Rotational levels of ²⁸Si¹⁴N up to J = 80

For the ²Σ⁺ state of ²⁸Si¹⁴N, with electron spin ignored, let ρ = r/(1.567 Å) > 0 be the scaled bond length and z = 1 − 1/ρ. At rotational quantum number J, in cm⁻¹,

H_J = 0.7357(−d²/dρ² + J(J + 1)/ρ²) + V, V = 477300z² − 410000z³ − 963000z⁴ − 1995000z⁵ + 17000000z⁶.

The constant B = 0.7357 belongs to the reduced mass 9.3321 u. V was fitted to B3LYP/def2-TZVPP energies from 1.37 to 1.88 Å (rms error 9 cm⁻¹ about its unrounded minimum) and made to keep a single well outside that range; the rounded numbers define H_J.

Bound the lowest eigenvalue E(J) for J ≤ 80, and the rotational constant B₀ = 0.7357⟨1/ρ²⟩ of the J = 0 state. All claims are about this model, not about experiment.

Bounds, including the coefficients of linear ones, the range of B₀'s percentage change and any figure marked "at least", are rounded outwards (lower ones down, upper ones up). Gaps and percentages come from the printed numbers.

By Sturm's theorem V ≥ 348200(z − 0.0003)² − 0.2 for all z < 1. The right side is Kratzer's potential, 348200/ρ² − 696191.1/ρ + 347990.9. Its 1/ρ² term joins the centrifugal one, leaving a Coulomb problem at any J. With g = 348200/0.7357 = 473290.744 and n = ½ + √(g + (J + ½)²),

E(J) ≥ 348200·0.9997²·(1 − g/n²) − 0.2.

At J = 0, n = 688.461477 and E ≥ 505; at J = 80, n = 693.155032 and E ≥ 5195. The curve 347000z², also under V and with its own g = 471659.644, gives a lower bound β on the next level when n is raised by 1.

Trial functions ρ^p exp(−bρ) have rational moments. For J = 0 take p = 801.65 and b = 800, so that (1603.3 − k)⟨zᵏ⁺¹⟩ = (3.3 − 2k)⟨zᵏ⟩ + k⟨zᵏ⁻¹⟩ and ⟨z⟩ = 0.00206, ⟨z²⟩ = 0.000625773, ⟨z³⟩ = 2.30×10⁻⁶, ⟨z⁴⟩ = 1.169×10⁻⁶, ⟨z⁵⟩ = 2.31×10⁻⁹ and ⟨z⁶⟩ = 3.65×10⁻⁹. The kinetic energy is 0.7357·800²/1602.3 = 293.858 and ⟨V⟩ = 298.681 − 0.942 − 1.126 − 0.005 + 0.062. The sum ε, rounded up below, is an upper bound, and with the variance σ² Temple's lower bound is ε − σ²/(β − ε).

J | Kratzer's bound | p | b | ε | σ² | β | Temple's bound
0 | 505 | 801.65 | 800 | 590.53 | 261 | 1511 | 590.24
20 | 813 | 802.2 | 800 | 898.25 | 260 | 1817 | 897.95
40 | 1704 | 800.7 | 797 | 1789.80 | 266 | 2705 | 1789.50
60 | 3169 | 799.2 | 793 | 3258.52 | 274 | 4165 | 3258.20
80 | 5195 | 795.7 | 786 | 5293.37 | 290 | 6183 | 5293.03

At J = 80 the gap between the bounds, relative to the rotational energy 4703, is 2.1% with Kratzer's curve (300 ms) and 0.0072% with Temple's (60 ms, given β). Mixing in the powers ρ^(p−2) to ρ^(p+2) gives [5293.27652, 5293.27666], or 3.0×10⁻⁶% (4 ms, given β, p and b), and with ρ^(p−4) to ρ^(p+4) the gap is 2.1×10⁻⁷% (8 ms). Those nine functions give 590.45462 ≤ E(0) ≤ 590.45463, 898.16651 ≤ E(20) ≤ 898.16652, 1789.71581 ≤ E(40) ≤ 1789.71582, 3258.43145 ≤ E(60) ≤ 3258.43146 and 5293.27663 ≤ E(80) ≤ 5293.27664.

H_J is linear in λ = J(J + 1), so E is a minimum of linear functions and concave in λ. It lies above the chord from λ = 0 to 6480, and below the line given by the J = 0 trial function, whose ⟨1/ρ²⟩ is 1600²/(1603.3·1602.3). For all 81 values of J at once,

590.45 + 0.725744λ ≤ E(J) ≤ 590.53 + 0.733132λ.

At J = 40 (λ = 1640) this reads 1780.67016 ≤ E ≤ 1792.86648. The chord loses 9.0 there, against 86 for Kratzer's curve.

B₀ is the slope at λ = 0, so it lies between the slopes of the chords on either side. The operator is just as well defined for the unphysical λ = ±¼. Thirteen functions give E ≥ 590.271339678 at λ = −¼, E ≤ 590.454621299 at 0 and E ≥ 590.637902776 at ¼, so 0.73312590 ≤ B₀ ≤ 0.73312649. Zero-point motion thus changes the rotational constant of ²⁸Si¹⁴N by −0.3499% to −0.3498%. Dunham's first-order estimate, with ω = 2√(0.7357·477300) and a₁ = −410000/477300 − 2, is B + 3B²(1 + a₁)/ω = 0.7331530, too high by at least 2.6×10⁻⁵.

Concavity also makes the rigid rotor E(0) + B₀λ an upper bound. Its certified excess, beside the usual centrifugal estimate (0.7357²/477300)λ², is:

J | excess | estimate
20 | [0.20097, 0.20125] | 0.200036
40 | [3.06527, 3.06627] | 3.0500
60 | [15.2639, 15.2662] | 15.1905
80 | [47.8338, 47.8377] | 47.617

At J = 80 the estimate is too low by at least 0.21.

Gaps and ratios use the printed bounds unless stated. Intermediate decimals and uncertified values are each rounded from full precision.